The best shape of cluster for the two-orbital Hubbard model on the trellis lattice at n = 11/8

Spin-½ electrons move on an infinite two-dimensional lattice with sites A and B in each cell. Each site i also has a second orbital, labelled i′. Each cell's bonds, with the far end's cell offset in brackets, are of three types:
  α (legs): A–A(1,0), B–B(1,0), with t = 1, t′ = 0.5
  β (rungs): A–B, with t = 1, t′ = 0.5
  γ (between ladders): B–A(0,1), B–A(1,1), with t = 0.25, t′ = 0.12
Each site has five bonds.

  H = Σ_bonds [−t T_ij − t′ T_i′j′] + Σ_sites [U d_i + U₂ d_i′ + U′ n_i n_i′],

with T_ij = Σ_σ (c†_iσ c_jσ + h.c.), n_i = n_i↑ + n_i↓ and d_i = n_i↑ n_i↓. Here U = 4, U₂ = 4 and U′ = 4. There are n = 11/8 electrons per site, or 11/4 per cell, and e is the ground-state energy per site.

Which of these clusters of four sites gives the highest lower bound on e? Sites are named by position, so B10 is site B of cell (1,0).
  (a) A00 B00 A11 A21
  (b) A00 B00 A01 B10
  (c) A00 B00 A01 A11
  (d) A00 B00 B10 A11

Bounds are rounded outwards (lower ones down, upper ones up). Gaps come from the printed numbers.

Averaging a ground state over the lattice's symmetries keeps its energy and gives equivalent terms equal means. All sites are equivalent. So if a cluster operator h has the same total coefficient, for each type of term, as one cell of H − μ Σ (n_i + n_i′), then 2e − 2.75μ = ⟨h⟩, which is at least the lowest level λ of h over all sectors of particle number and Sᶻ. Each bound has its own best μ, and a cluster's means refer to a mixture of the lowest states of h with the right density. A cell has two α bonds, one β bond and two γ bonds, so with the sites numbered as listed, equal weights are:
cluster | bonds | shape | weight of a bond (α, β, γ) | of a site
(a) | α 34, β 12, γ 23 | path | 2, 1, 2 | 1/2
(b) | α 24, β 12, γ 23 | star | 2, 1, 2 | 1/2
(c) | α 34, β 12, γ 23 24 | triangle, one dangling site | 2, 1, 1 | 1/2
(d) | α 23, β 12, γ 24 34 | triangle, one dangling site | 2, 1, 1 | 1/2

Upper bounds come from trial states. Uncorrelated sites, filled at random so as to minimize just the on-site terms, have energy 1.5. A Hartree–Fock state in a doubled cell (local spins up to 0.47 per orbital, a net spin of 0.06 per site, orbital occupations that differ by up to 0.91 on equivalent sites) gives e ≤ 0.3813. Separate strips holding 3/5 of the bonds, in matrix-product states of bond dimension 120, give e ≤ 0.2414. A gap is the distance from a lower bound to 0.2414, relative to the energy 1.5 − 0.2414 = 1.2586 gained over the uncorrelated sites.

Each bound is at its best μ. N lists the particle numbers in one optimal mixture, with uncertified probabilities.
cluster | equal weights | optimized weights | gap | N | seconds
(a) | −1.5487 | −1.4916 | 138% | 5 (0.50), 6 (0.50) | 25
(b) | −1.2150 | −0.9331 | 93% | 5 (0.50), 6 (0.50) | 43
(c) | −1.5319 | −1.4707 | 136% | 5 (0.50), 6 (0.50) | 11
(d) | −1.2133 | −0.9297 | 93% | 5 (0.50), 6 (0.50) | 36

Cluster (d) is best either way. Reweighting helps (d) most, by 0.2836.

The weights of (a), at μ = 2.14, round to
  h = −2 T_34 − T_3′4′ − T_12 − 0.5 T_1′2′ − 0.5 T_23 − 0.24 T_2′3′ + 0.77 d_1 + 1.93 d_2 + 3.18 d_3 + 2.12 d_4 + 0.92 d_1′ + 2.94 d_2′ + 3.07 d_3′ + 1.07 d_4′ + 1.22 n_1 n_1′ + 1.51 n_2 n_2′ + 2.81 n_3 n_3′ + 2.46 n_4 n_4′ − 0.18 n_1 − 0.87 n_2 − 1.95 n_3 − 1.28 n_4 − 0.68 n_1′ − 0.84 n_2′ − 1.49 n_3′ − 1.27 n_4′.
With 0, 1, 2, … electrons the lowest levels are about 0.00, −3.70, −6.31, −7.79, −8.68, −8.868, −8.869, −8.30, −7.55, −5.60, −2.32, 1.09, 4.94, 9.92, 15.27, 22.46, 30.88. The proved minimum gives e ≥ [−8.8687 + 2.14 × 2.75]/2 ≥ −1.4919. A separate certificate, not shown, has less rounded coefficients, and its own minimum over all particle numbers gives −1.4916.

The weights of (b), at μ = 2.83, round to
  h = −2 T_24 − T_2′4′ − T_12 − 0.5 T_1′2′ − 0.5 T_23 − 0.24 T_2′3′ + 0.47 d_1 + 4.94 d_2 + 0.08 d_3 + 2.51 d_4 + 0.56 d_1′ + 5.1 d_2′ + 0.08 d_3′ + 2.26 d_4′ + 0.52 n_1 n_1′ + 5.02 n_2 n_2′ + 0.07 n_3 n_3′ + 2.39 n_4 n_4′ − 0.53 n_1 − 3.35 n_2 − 0.05 n_3 − 1.73 n_4 − 0.36 n_1′ − 3.58 n_2′ − 0.08 n_3′ − 1.64 n_4′.
The levels are about 0.00, −4.89, −8.09, −9.08, −9.58, −9.650, −9.649, −9.58, −9.46, −9.21, −8.65, −7.45, −5.89, −1.70, 4.21, 13.03, 25.36. The proved minimum gives e ≥ [−9.6502 + 2.83 × 2.75]/2 ≥ −0.9339. A separate certificate with less rounded coefficients gives −0.9331.

For (d), at μ = 2.85, h is the sum over rows of the coefficient times the average of the operators.
operators | equal share | mean at equal shares (uncertified) | optimized coefficient, rounded
T_ij on γ bonds, total −0.5:
  T_24 | 1/2 | 0.32 | −0.6
  T_34 | 1/2 | 0.49 | 0.1
T_i′j′ on γ bonds, total −0.24:
  T_2′4′ | 1/2 | 0.33 | −0.2
  T_3′4′ | 1/2 | 0.33 | −0.04
d_i, total 8:
  d_1 | 1/4 | 0.07 | 0.41
  d_2 | 1/4 | 0.18 | 5.04
  d_3 | 1/4 | 0.16 | 2.48
  d_4 | 1/4 | 0.07 | 0.07
d_i′, total 8:
  d_1′ | 1/4 | 0.03 | 0.54
  d_2′ | 1/4 | 0.09 | 5.06
  d_3′ | 1/4 | 0.06 | 2.34
  d_4′ | 1/4 | 0.005 | 0.06
n_i n_i′, total 8:
  n_1 n_1′ | 1/4 | 0.21 | 0.45
  n_2 n_2′ | 1/4 | 0.54 | 5.11
  n_3 n_3′ | 1/4 | 0.44 | 2.38
  n_4 n_4′ | 1/4 | 0.05 | 0.06
n_i, total −5.7:
  n_1 | 1/4 | 0.65 | −0.51
  n_2 | 1/4 | 0.91 | −3.41
  n_3 | 1/4 | 0.86 | −1.75
  n_4 | 1/4 | 0.58 | −0.03
n_i′, total −5.7:
  n_1′ | 1/4 | 0.60 | −0.32
  n_2′ | 1/4 | 0.72 | −3.67
  n_3′ | 1/4 | 0.65 | −1.63
  n_4′ | 1/4 | 0.54 | −0.08
The terms that leave no choice add −2 T_23 − T_2′3′ − T_12 − 0.5 T_1′2′.
The levels are about 0.00, −4.95, −8.15, −9.15, −9.64, −9.699, −9.706, −9.65, −9.55, −9.40, −8.94, −7.80, −6.27, −2.06, 3.78, 12.67, 25.20. The proved minimum gives e ≥ [−9.7063 + 2.85 × 2.75]/2 = −0.9344. A separate certificate with less rounded coefficients gives −0.9297. Equal weights let ⟨n_2 n_2′⟩ exceed ⟨n_4 n_4′⟩ by 0.49, and the optimum brings both to about 0.31.

The gap 1.1711 of (d) splits among the terms of H by the difference of their uncertified means:
term | coefficient per site | mean in the bound | in the best trial state | part of the gap
T_ij on α bonds | −1 | 1.41547 | 0.70502 | 0.710
T_i′j′ on α bonds | −0.5 | 1.02885 | 0.47507 | 0.277
T_ij on β bonds | −0.5 | 0.92534 | 0.76985 | 0.078
T_i′j′ on β bonds | −0.25 | 0.95930 | 0.73173 | 0.057
T_ij on γ bonds | −0.25 | 0.54608 | 0.00000 | 0.137
T_i′j′ on γ bonds | −0.12 | 0.61975 | 0.00000 | 0.074
d_i | 4 | 0.12153 | 0.10961 | −0.048
d_i′ | 4 | 0.04196 | 0.03785 | −0.016
n_i n_i′ | 4 | 0.31492 | 0.29048 | −0.098

Two shapes can share H, each adding its own λ. Pairing (d) with (b) gains nothing at this precision. No other pair was tried.

Result: −0.9297 ≤ e ≤ 0.2414, a gap of 93%. The lower bound comes from the separate certificate for cluster (d). The best mean-field energy found, 0.3813, is too high by 0.1399 to 1.3110.

With U, U₂ and U′ set to zero, the optimized bounds become (a) −3.6939, (b) −3.1855, (c) −3.6722 and (d) −3.1795, so the lead is unchanged.